Onsager's bound for 90 line charges in a round harmonic trap

90 classical line charges (or point vortices) move in a plane: 20 of kind A (charge q = 1, stiffness s = 1), 40 of kind B (charge q = 1, stiffness s = 3), 10 of kind C (charge q = 3, stiffness s = 6) and 20 of kind D (charge q = 1, stiffness s = 8). A pair at distance r has the energy −qq′ ln r, and the trap gives each particle qsρ²/2, where ρ is its distance from the centre. A charge 4 of the same sign is fixed at the centre. Enclose the lowest energy E₀.

Bounds are rounded outwards (lower ones down, upper ones up). Percentage gaps come from the printed bounds.

Onsager's idea is to smear each charge over a disc of radius a. By Newton's theorem that can only lower the repulsions, and it adds the self-energy q²(1/8 − ½ ln a). The result is a charged fluid, whose energy is convex in its density, so it can't lie below the fluid's equilibrium.

The fluid. A layer that encloses the charge y balances at ρ² = y/s, and adds (y/2)(1 − ln(y/s)) per unit charge, whose integral is y²(3/8 − ¼ ln(y/s)). Stiffer kinds lie inside, with empty gaps between them.
kind | y | ρ | energy
D | 4 to 24 | 0.707 to 1.732 | 49.03
C | 24 to 54 | 2 to 3 | −524.65
B | 54 to 94 | 4.243 to 5.598 | −3282.22
A | 94 to 114 | 9.695 to 10.677 | −3791.77
The total is −7549.61.

Smearing also raises a particle's trap energy by (1/4)qsa². The two costs are least at a² = q/s, when the disc has the fluid's density, and then total q²(3/8 − ½ ln a). The table uses the unrounded a.
kind | a | cost each | cost in all
A | 1 | 0.375 | 7.50
B | 0.5774 | 0.64965 | 25.99
C | 0.7071 | 4.93458 | 49.35
D | 0.3536 | 0.89486 | 17.90
Subtracting 100.74 gives E₀ ≥ −7650.35.

The best of 300 numerical descents gives −7650.35 ≤ E₀ ≤ −7644.63. Its particles lie at these ρ:
kind | fluid | crystal | 2a | median distance to the nearest particle of any kind
A | 9.70–10.68 | 20 at 10.17 | 2.00 | 3.18
B | 4.24–5.60 | 20 at 4.66–4.70, 20 at 5.21 | 1.15 | 0.94
C | 2.00–3.00 | 10 at 2.49–2.51 | 1.41 | 1.14
D | 0.71–1.73 | 8 at 0.94–1.04, 2 at 1.35, 10 at 1.49–1.51 | 0.71 | 0.58

Overlapping discs account for 2.6% of the gap (uncertified, from unrounded values): 40 BB pairs within 1.15, the closest at 0.94 (2.1%) and 18 DD pairs within 0.71, the closest at 0.57 (0.5%). The rest is the smeared crystal's energy above the fluid's. Relative to Σq² = 170, the gap is 3.4%. Other shapes, each at its best size, do no better:
smearing | lower bound | gap
hollow rings | −7658.6 | 8.2%
Gaussian clouds | −7653.63 | 5.3%
discs of one radius, 0.595 | −7657.5 | 7.6%